Is there a gap in the truncated ν = 1/3 Haldane pseudopotential on a thin cylinder?

Spinless fermions fill an infinite row of Landau orbitals, at any filling, with H = Σ(nᵢnᵢ₊₂ + κqᵢ†qᵢ), qᵢ = cᵢ₊₁cᵢ₊₂ − λcᵢcᵢ₊₃, κ = 4 and λ = 1/3. Each nᵢnᵢ₊₂ is shared equally by the two four-site terms that contain it. In occupation numbers H = Σhᵢ, where hᵢ acts on 4 consecutive sites as (40/9)P₁ + (1/2)P₂ + (9/2)P₃ + (17/18)P₄ + (49/9)P₅, with orthogonal projectors on
P₁: 3|0110⟩ − |1001⟩
P₂: the span of |0101⟩, |1010⟩
P₃: the span of |0111⟩, |1110⟩
P₄: the span of |1011⟩, |1101⟩
P₅: |1111⟩
Bound Δ, the infimum of the positive spectrum over all finite defects and domain walls between zero-energy states.

All bounds are rounded outwards (lower ones down, upper ones up), and the certificate's g − Σa is rounded down. The percentage width comes from the printed bounds, as does the percentage after “at least”, which is rounded down.

The moves conserve the count N(1). Up to period 3, the repeating pattern on which no term acts is 0.

Upper bounds. H maps a finite defect in such patterns only to other shapes and positions of it, and any positive level among these is at least Δ. A search of hundreds of defects for low levels gave these examples:
- …000 11 000… and …000 1001 000… form a closed class, which stays in place. On it 9H = [[36,−12], [−12,4]]. Here there is 1 zero mode, and the next level is 40/9.
- …000 1011 000…, …000 11001 000… and …000 100101 000… form a closed class, which stays in place. On it 9H = [[49,−12,0], [−12,40,−12], [0,−12,13]]. Here the lowest level is at most 0.8838, a root of 729x³ − 8262x² + 25461x − 16552.
- …000 1100011 000…, …000 10010011 000…, …000 11001001 000…, …000 10001101 000…, …000 10110001 000… and …000 100101001 000… form a closed class, which stays in place. On it 9H = [[72,−12,−12,0,0,0], [−12,44,0,−12,0,−12], [−12,0,44,0,−12,−12], [0,−12,0,49,0,0], [0,0,−12,0,49,0], [0,−12,−12,0,0,17]]. Here the lowest level is at most 0.787114.

On 5 sites, h₁+h₂ splits the strings on which it acts into connected classes:
00101 (and 1 more with this spectrum): 1/2
00110 01001 (and 1 more with this spectrum): [[36,−12], [−12,4]]/9, eigenvalues 0, 40/9
00111 (and 1 more with this spectrum): 9/2
01010 (and 1 more with this spectrum): 1
01011 (and 1 more with this spectrum): 13/9
01101 10011 (and 1 more with this spectrum): [[89,−24], [−24,8]]/18, characteristic polynomial 162x² − 873x + 68, eigenvalues (97 − 3√985)/36, (97 + 3√985)/36
01110: 9
01111 (and 1 more with this spectrum): 179/18
10111 (and 1 more with this spectrum): 49/9
11011: 17/9
11111: 98/9

On 7 sites, h₁+h₂+h₃+h₄ has these lowest classes:
0000101 (and 3 more with this spectrum): 1/2
0001010 (and 2 more with this spectrum): 1
0001011 (and 1 more with this spectrum): 13/9
0001101 0010011 (and 1 more with this spectrum): [[89,−24], [−24,8]]/18, characteristic polynomial 162x² − 873x + 68, eigenvalues (97 − 3√985)/36, (97 + 3√985)/36
0010101 (and 1 more with this spectrum): 3/2
0010110 0011001 0100101 (and 1 more with this spectrum): [[98,−24,0], [−24,80,−24], [0,−24,17]]/18, characteristic polynomial 1458x³ − 15795x² + 43713x − 16760, eigenvalues 0.455, 3.90, 6.48
0011010 0100110 0101001 (and 1 more with this spectrum): [[49,−12,0], [−12,40,−12], [0,−12,13]]/9, characteristic polynomial 729x³ − 8262x² + 25461x − 16552, eigenvalues 0.884, 3.96, 6.49
0101010 (and 1 more with this spectrum): 2
0101101 0110011 1001011 (and 1 more with this spectrum): [[115,−24,0], [−24,80,−24], [0,−24,34]]/18, characteristic polynomial 1458x³ − 18549x² + 66051x − 56744, eigenvalues 1.26, 4.32, 7.14
0110101 1001101 1010011 (and 1 more with this spectrum): [[107,−24,0], [−24,97,−24], [0,−24,17]]/18, eigenvalues 0.550, 4.58, 7.15

A short certificate, checked exactly, is M = 0.37{h₁,h₂} + 0.27{h₂,h₃} + 0.36{h₃,h₄} + 0.5{h₁,h₃} + 0.5{h₂,h₄} + {h₁,h₄} + ΣᵢΣ_P aᵢ(P) g(P) Pᵢ ≥ 0, where h = Σg(P) P:
projector | g | a₁, a₂, a₃, a₄ | g − Σa
P₁ | 40/9 | 1.4, 0.6, 0.55, 1.44 | 0.454
P₂ | 1/2 | 0.15, −0.13, −0.1, 0.13 | 0.45
P₃ | 9/2 | 2.6, −0.6, −0.6, 2.65 | 0.45
P₄ | 17/18 | 1, −0.75, −0.8, 1.04 | 0.454
P₅ | 49/9 | 7, −4.4, −4.5, 6.89 | 0.454
The anticommutators have total weight 1 at each distance up to 3, as in H², and farther terms commute and have products ≥ 0. So the translates of M add up to at most H² − 0.45H, and Δ ≥ 0.45. On the tightest classes of connected states on which a term acts, M is
0000101 (and 1 more with this spectrum): 13/200
0001010 (and 1 more with this spectrum): 39/200
0001101 0010011: [[1328,−267], [−267,55]]/225, eigenvalues 0.00563, 6.14
0010100: 1/50
0010101: 103/200
0010110 0011001 0100101: eigenvalues 0.00211, 1.79, 13.5
0011010 0100110 0101001: eigenvalues 0.00352, 3.32, 12.1
0101100 0110010 1001010: eigenvalues 0.00108, 3.22, 11.8
0110100 1001100 1010010: eigenvalues 0.00700, 1.66, 13.4
0110101 1001101 1010011: eigenvalues 0.137, 4.36, 19.8
1010000 (and 1 more with this spectrum): 3/40
1010100: 53/100
1010110 1011001 1100101: eigenvalues 0.125, 4.52, 19.9
1011000 1100100: [[8289,−1709], [−1709,360]]/1350, eigenvalues 0.00543, 6.40

Lower bounds. Let εₘ be the least nonzero level of m consecutive terms with open ends. Terms more than 3 apart commute, so their products are ≥ 0, and ‖h‖ ≤ 49/9. Squaring the block and adding its translates, as Knabe did, then gives Δ ≥ (mεₘ − 3² × 49/9)/(m − 3), which no length below makes positive. More flexibly, a semidefinite program makes Σᵢⱼhᵢhⱼ/(m − |i − j|) − γΣhᵢ/m + Y⊗1 − 1⊗Y ≥ 0 on the block, where Y acts on the excited states of m − 1 terms, within each class of strings that they connect. Over all translates Y cancels and only distant products are missing, so H² ≥ γH and Δ ≥ γ.
m | largest matrix | εₘ ≥ | in the class of | unknowns in Y | γ | seconds
4 | 3 | 0.0790 | 0001101 | 58 | 0.583 | 0.3
5 | 6 | 0.0715 | 01100011 | 138 | 0.751 | 0.7
6 | 6 | 0.0715 | 001100011 | 327 | 0.7783 | 2
7 | 10 | 0.0715 | 0001100011 | 760 | 0.7830 | 4
8 | 10 | 0.0715 | 00001100011 | 1756 | 0.787113 | 11
9 | 20 | 0.0715 | 000001100011 | – | not run | 2

What mattered at m = 8. Each version of that inequality is limited by a worst block state (uncertified), whose products at distance 0, 1, … add up to about the best γ, in units of its energy. With Y = 0 it has 40, 10, ≈0, <1, <1, ≈0, 10, 40% of its energy on successive terms (averaged over degenerate states), whereas Y forces equal shares.
version | % of its energy in the leading parts of h | products by distance | γ
Y = 0 | P₄: 80, P₁: 20 | 1.646, −1.758, ≈0, −0.043, ≈0, ≈0, ≈0, ≈0 | none
no products beyond distance 3 | P₂: 88, P₁: 8, P₄: 4 | 0.843, 0.443, −0.319, −0.345 | 0.622
full | P₂: 93, P₁: 5, P₄: 2 | 0.712, 0.449, −0.181, −0.196, ≈0, 0.004, ≈0, ≈0 | 0.787113

So 0.787113 ≤ Δ ≤ 0.787114, a width of under 0.001% of the upper bound. The level ε₉ ≤ 0.0716, with 42, 8, ≈0, ≈0, <1, ≈0, ≈0, 8, 42% of its energy on successive terms (averaged over its degenerate states), lies at least 90% below Δ: the ends put it inside the bulk gap.